Density-matrix conditions for a seven-site cluster with nine bonds in the Hubbard model

The seven sites have one orbital each, and the nine bonds are 1–2–3–4–5–6, 1–4, 1–5, 3–5 and 4–7. The Hamiltonian is H = −t Σ hᵢⱼ + U Σ nᵢ↑nᵢ↓, where hᵢⱼ = Σσ (c†ᵢσ cⱼσ + h.c.) hops along a bond. Here t = 1 and U = 2, so energies are in units of t.

We bound E₀, the lowest energy of this finite lattice model with seven electrons and any spin, by minimizing ⟨H⟩ under conditions that every two-electron density matrix obeys. The dual solutions are verified in interval arithmetic.

Bounds are rounded outwards (lower ones down, upper ones up, after a tiny safety margin that can shift even round values). Gaps, gains and their percentages come from the printed numbers.

The one-electron levels are −3.024, −0.683, −0.618, 0, 0.424, 1.618 and 2.283, so seven free electrons leave an open shell, with one in the orbital at 0. The best determinant found gives E₀ ≤ −5.4683 and a Lanczos vector of spin 1/2 over 1225 determinants gives E₀ ≤ −5.9280, a correlation energy of 0.4597.

Averaged over spin rotations and the four permutations of the sites that preserve H, the one- and two-electron density matrices have 245 distinct entries, which fix ⟨H⟩ and are tied by ⟨Σnᵢ⟩ = 7 and ⟨c†c(Σnᵢ − 7)⟩ = 0. Condition D asks for ⟨A†A⟩ ≥ 0 for every combination A of products cc, which gives blocks of 28 singlet and 21 triplet pairs. Alone, it lets all 21 electron pairs take the ground state of two electrons with the one-body terms divided by 6. That energy is at least −0.8568 for a singlet and −0.6179 for a triplet, so E₀ ≥ 21×(−0.8568) = −17.9928. This puts 6.43 electrons in one orbital.

Q does the same for c†c†, and G for c†c less a constant, with 49 charge and 49 spin operators. T1 and T2 ask for ⟨A†A + AA†⟩ ≥ 0 with A made of ccc or of c†cc, in which three-electron terms cancel; T2 has 343 spin-½ and 147 spin-3/2 operators. Symmetry splits the blocks further.

conditions | largest block | seconds | E₀ ≥ | gap/correlation energy
DQ | 14 | 0.09 | −6.613 | 149%
DG | 21 | 0.1 | −6.078 | 33%
DQG | 21 | 0.2 | −6.0455 | 26%
DQG + T1 | 40 | 0.3 | −5.9642 | 7.9%
DQG + T2 terms within a bond | 25 | 0.2 | −6.0455 | 26%
DQG + T2 terms on any two sites | 55 | 0.3 | −6.0126 | 18%
DQG + T1 + T2 | 124 | 1.6 | −5.9486 | 4.5%
DQG at Sᶻ = ½, without the spin average | 41 | 0.8 | −5.9949 | 15%

The optima found violate the missing conditions by these lowest eigenvalues, for A with a unit vector of coefficients over distinct products of spin orbitals.

optimum | Q (singlet, triplet) | G (charge, spin) | T1 (spin ½, 3/2) | T2 (spin ½, 3/2)
D | −2.3, −2.3 | −2.0, −16 | −2.4, −2.4 | −16, −16
DQ | imposed | −0.20, −0.19 | −0.073, −0.038 | −0.29, −0.22
DG | −0.045, −0.0037 | imposed | −0.050, −0.015 | −0.058, −0.032
DQG | imposed | imposed | −0.016, −0.015 | −0.024, −0.022
DQG + T1 | imposed | imposed | imposed | −0.0057, −0.0084

A most violated T2 operator at the DQG optimum has 0.3%, 63.9% and 35.8% of its weight on one, two and three sites. Of the 0.0969 that T1 and T2 gain together, T1 alone brings 84% and T2 within bonds 0%. Taking one block out of DQG lowers its unrounded bound by 0.113 for G's spin block, 0.034 for G's charge block, 0.032 for D's singlets, 0.028 for Q's singlets, 0.002 for D's triplets and 0.001 for Q's triplets. Some of the uncertified optimal moments compare with the symmetry-averaged trial state's as follows.

moment | DQ | DQG | all five | trial state
⟨n₁⟩ | 0.986 | 0.982 | 0.981 | 0.981
⟨n₂⟩ | 1.037 | 1.048 | 1.047 | 1.049
⟨n₄⟩ | 0.970 | 0.955 | 0.957 | 0.957
⟨n₆⟩ | 1.026 | 1.039 | 1.039 | 1.038
⟨n₁↑n₁↓⟩ | 0.069 | 0.108 | 0.122 | 0.126
⟨n₂↑n₂↓⟩ | 0.140 | 0.174 | 0.183 | 0.190
⟨n₄↑n₄↓⟩ | 0.094 | 0.148 | 0.161 | 0.165
⟨n₆↑n₆↓⟩ | 0.115 | 0.158 | 0.163 | 0.164
⟨h₁₂⟩ | 1.060 | 1.018 | 1.035 | 1.048
⟨h₁₄⟩ | 0.540 | 0.594 | 0.589 | 0.585
⟨h₄₅⟩ | 0.605 | 0.682 | 0.666 | 0.664
⟨h₄₇⟩ | 1.561 | 1.477 | 1.504 | 1.515
⟨S₁·S₂⟩ | −0.374 | −0.206 | −0.214 | −0.212
⟨S₁·S₄⟩ | −0.092 | −0.067 | −0.061 | −0.055
⟨S₄·S₅⟩ | −0.104 | −0.077 | −0.062 | −0.058
⟨S₄·S₇⟩ | −0.662 | −0.370 | −0.374 | −0.375
natural occupation 3 | 1.923 | 1.862 | 1.868 | 1.881
natural occupation 4 | 1.003 | 1.005 | 1.001 | 1.000
natural occupation 5 | 0.077 | 0.186 | 0.179 | 0.163

As U varies, the first three rungs give these lower bounds.

U | best determinant | trial spin | E₀ ≤ | DQ | DG | DQG | last gap/correlation energy
−4 | −16.759 | 1/2 | −17.354 | −84.001 | −18.656 | −18.604 | 210%
1 | −7.027 | 1/2 | −7.155 | −7.427 | −7.199 | −7.189 | 27%
2 | −5.4683 | 1/2 | −5.9280 | −6.613 | −6.078 | −6.0455 | 26%
4 | −3.474 | 1/2 | −4.181 | −5.508 | −4.561 | −4.479 | 42%
8 | −1.925 | 1/2 | −2.474 | −4.234 | −2.982 | −2.884 | 75%
16 | −0.990 | 1/2 | −1.318 | −2.977 | −1.720 | −1.662 | 105%